Moment hierarchy for a compass–Heisenberg-type model on the frustrated bilayer triangular lattice, K = (1, 1, 1), J = −0.1

Spins 1/2 with Pauli matrices σ = (X, Y, Z) sit on the infinite frustrated bilayer triangular lattice. Its 2D cell has two sites (A1, A2), and A1(1,0) is A1 shifted by (1,0) cells. Each cell's 13 bonds form three symmetry classes:
class 1, K₁ = 1: x-bonds A1–A1(1,0), A1–A1(0,1), A1–A1(1,−1); y-bonds A2–A2(1,0), A2–A2(0,1), A2–A2(1,−1) (in a layer, making separate nets)
class 2, K₂ = 1: z-bond A1–A2 (rungs, making dimers)
class 3, K₃ = 1: z-bonds A1–A2(1,0), A1–A2(−1,0), A1–A2(0,1), A1–A2(0,−1), A1–A2(1,−1), A1–A2(−1,1) (diagonals between the layers, making a connected net)
H = Σ K σᵞᵢσᵞⱼ + J Σ σᵢ·σⱼ counts each bond once, with J = −0.1. Here γ is the bond's own axis. Bound the ground-state energy per site, e.

Bounds and proved ranges are rounded outwards (lower ends down, upper ends up). Gaps and percentages come from the printed numbers.

Let k₁, k₂, k₃ be the means of ⟨σᵞσᵞ⟩ over each class and c₁, c₂, c₃ those of ⟨σ·σ⟩ over each class. Then e = 3k₁ + 0.5 k₂ + 3k₃ − 0.3 c₁ − 0.05 c₂ − 0.3 c₃. A symmetry that permutes the bonds' axes permutes X, Y and Z with them, by a rotation that includes time reversal if the permutation is odd. One bond is diagonal in Bell states, with levels −0.7, −1.1, 0.9, 0.9. Term by term, e ≥ −(13/2) × 1.1 = −7.1500.

Any state bounds e from above. These repeat a unit along the given cell vectors, perhaps with commuting or disjoint gates on top, so that interval arithmetic can evaluate them on the infinite lattice.
optimized unit | repeated by | e ≤
two unentangled spins | (1,0) (0,1) | −3.45 + 10⁻⁶
two spins with 13 commuting gates exp(−iθSᶻSᶻ), one a bond, in local axes | (1,0) (0,1) | −3.5528
one 16-site cluster | (3,−2) (1,2) | −3.5126
one 16-site cluster joined by four 4-site gates | (2,0) (2,−4) | −3.5296

The matrix ⟨P†Q⟩ over any list of operators is positive semidefinite in every state. A ground state averaged over symmetries keeps its energy, so entries can be equated under translations and 24 point operations, and many vanish or coincide by spin symmetries and time reversal. Optimizing over the remaining entries, or moments, is a semidefinite program, whose dual certificate is verified in interval arithmetic. The list is centred on A1, with 1 included, and reach is the sum of an operator's sites' distances from the centre, in bonds. For example, with A1, A1(1,0), A2, A2(1,0) as sites 0 to 3, the matrix's real part includes
P \ Q | X₀ | X₁ | X₂ | iZ₀Y₂ | iZ₀Y₃
X₀ | 1 | k₁ | ⟨X₀X₂⟩ | ⟨X₀X₂⟩ | ⟨Y₀Y₃⟩
X₁ | k₁ | 1 | ⟨Y₀Y₃⟩ | 0 | 0
X₂ | ⟨X₀X₂⟩ | ⟨Y₀Y₃⟩ | 1 | −k₂ | 0
iZ₀Y₂ | ⟨X₀X₂⟩ | 0 | −k₂ | 1 | k₁
iZ₀Y₃ | ⟨Y₀Y₃⟩ | 0 | 0 | k₁ | 1

rung | operators added (how many) | moments | e ≥ | relative gap to −3.5528 | seconds
1 | X, Y, Z to reach 1 (42); H's own bond strings to reach 1 (39) | 17 | −3.6074 | 1.5% | <0.1
2 | X, Y, Z to reach 4 (366); H's own bond strings to reach 2 (165) | 443 | −3.6040 | 1.4% | 1
3 | other Pauli strings on bonds to reach 2 (330) | 758 | −3.5648 | 0.34% | 3
4 | X, Y, Z to reach 6 (762); products of spins two steps apart to reach 2 (540) | 2902 | −3.5599 | 0.20% | 40

Starting from rung 3's −3.5648, each group of operators is either dropped or extended by one shell, and the extensions' gains were used to choose rung 4:
operators | e ≥ if dropped | next reach (how many) | moments | e ≥ if extended
X, Y, Z | −3.5951 | 5 (546) | 813 | −3.5643
H's own bond strings | −3.5655 | 3 (381) | 1436 | −3.5648
other Pauli strings on bonds | −3.6040 | 3 (762) | 1662 | −3.5643
products of spins two steps apart | absent | 2 (540) | 2782 | −3.5603
Dropping other Pauli strings on bonds costs most, 0.0392 or 327% of that rung's gap. Of the extensions that were run, that of products of spins two steps apart gains most, 0.0045 or 38% of that rung's gap.

Rung 4 raises the −7.1500 found by hand to −3.5599, with a separate certificate that isn't printed. So −3.5599 ≤ e ≤ −3.5528, which is 0.1028 to 0.1099 below the unentangled state's −3.45. Diagonalizing 16 sites with periods (3,−2) (1,2) gives an uncertified −3.5462, which the upper bound rules out for the infinite lattice. Minimizing and maximizing a mean under rung 3 and e ≤ −3.5528 bounds it too.
symmetry-averaged mean | rung 4, uncertified | best trial state | proved range
k₁ | −0.068 | −0.060 | −0.094 to −0.047
k₂ | −0.969 | −0.973 | −0.986 to −0.942
k₃ | −0.969 | −0.973 | not run
c₁ | 0.979 | 0.987 | not run
c₂ | −0.946 | −0.951 | not run
c₃ | −0.939 | −0.946 | −0.993 to −0.874

At other values of J, rung 3 and a state with commuting gates, its repeating unit and angles chosen afresh for each row, give these bounds, beside some of the rung's uncertified means:
J | e ≥ | e ≤ | relative gap | c₁ | c₂ | c₃
−0.7 | −3.8052 | −3.6682 | 3.7% | 0.96 | 0.44 | 0.45
−0.5 | −3.5488 | −3.5167 | 0.91% | 0.96 | −0.71 | −0.71
−0.3 | −3.5217 | −3.5058 | 0.45% | 0.97 | −0.86 | −0.85
0.1 | −3.6577 | −3.6432 | 0.40% | 0.97 | −0.99 | −1.00
0.3 | −3.7923 | −3.7675 | 0.66% | 0.96 | −1.00 | −1.05
0.7 | −4.1876 | −4.0934 | 2.3% | 0.82 | −0.81 | −1.11